A stack of two layers of electrons

Fermions with the Coulomb interaction fill parallel planes, each with density 1/(πr_s²) and a neutralizing background in that plane, with no tunnelling. In Hartree units, we bound the ground-state energy per particle, ε, for d = 20, 40 and 100.

Layer | Height z | Charge | r_s | Flavours | Principal masses
1 | 0 | −1 | 40 | 2 | 1, 9
2 | d | −1 | 60 | 2 | 2

Bounds on ε are rounded outwards (lower ones down, upper ones up). Gaps and the trial's gain come from the printed numbers.

A layer with ν flavours has kinetic energy at least t = 1/(ν m r_s²), and its Fermi sea has the exchange energy −8/(3π√ν r_s), with m the masses' geometric mean and exchange reduced by the ellipse. From above, each layer is independently a sea, a polarized sea or a crystal (a polarized determinant of Gaussians on a triangular lattice). Let x be its share of the particles.

Layer | Share x | t | Exchange | Best state | Kinetic | Potential
1 | 9/13 | 0.000104 | −0.0139 | crystal | 0.00132 | −0.02627
2 | 4/13 | 0.0000694 | −0.0100 | crystal | 0.000728 | −0.01777
So Σxt = 0.00009 and ε ≤ −0.0225.

From below (Onsager, Lieb–Narnhofer), smear each charge of layer i, and its background, over a ball of radius Rᵢ, and let zᵢⱼ be the layers' distances. By Newton's theorem that can only lower repulsion. The smeared energy is positive, once the self-energies 3x/(5R) are added. A sheet's potential is −2πn|z|, so unsmearing the backgrounds costs xᵢ⟨|zᵢⱼ + h − h′| − zᵢⱼ⟩/r_s,j² for each ordered pair of layers, h and h′ being heights in their balls. Within a layer that's 18xR/(35r_s²). For hollow shells 3/5 and 18/35 become 1/2 and 2/3.

d = 20 | 1 | 2
R | 38 | 40
R/r_s | 0.95 | 0.67
self-energy | 0.01093 | 0.00462
own background | 0.00846 | 0.00176
The overlap 1–2 (38 + 40 > 20) costs 0.00228. So ε ≥ 0.00009 − 0.01555 − 0.01022 − 0.00228, which certifies −0.0280.

d = 40 | 1 | 2
R | 40 | 48
R/r_s | 1.0 | 0.80
self-energy | 0.01038 | 0.00385
own background | 0.00890 | 0.00211
The overlap 1–2 (40 + 48 > 40) costs 0.00066. So ε ≥ 0.00009 − 0.01423 − 0.01101 − 0.00066, which certifies −0.0259.

d = 100 | 1 | 2
R | 43 | 65
R/r_s | 1.1 | 1.1
self-energy | 0.00966 | 0.00284
own background | 0.00957 | 0.00286
The overlap 1–2 costs less than 0.00001. So ε ≥ 0.00009 − 0.01250 − 0.01243 − 0.00001, which certifies −0.0249.

ε ≥ | d = 20 | d = 40 | d = 100
equal shells | −0.0293 (R = 31) | −0.0270 (R = 34) | −0.0262 (R = 38)
unequal shells | −0.0293 | −0.0269 | −0.0259
unequal balls | −0.0280 | −0.0259 | −0.0249
best gap/0.0226, the trial's gain over Σxt | 24% | 15% | 11%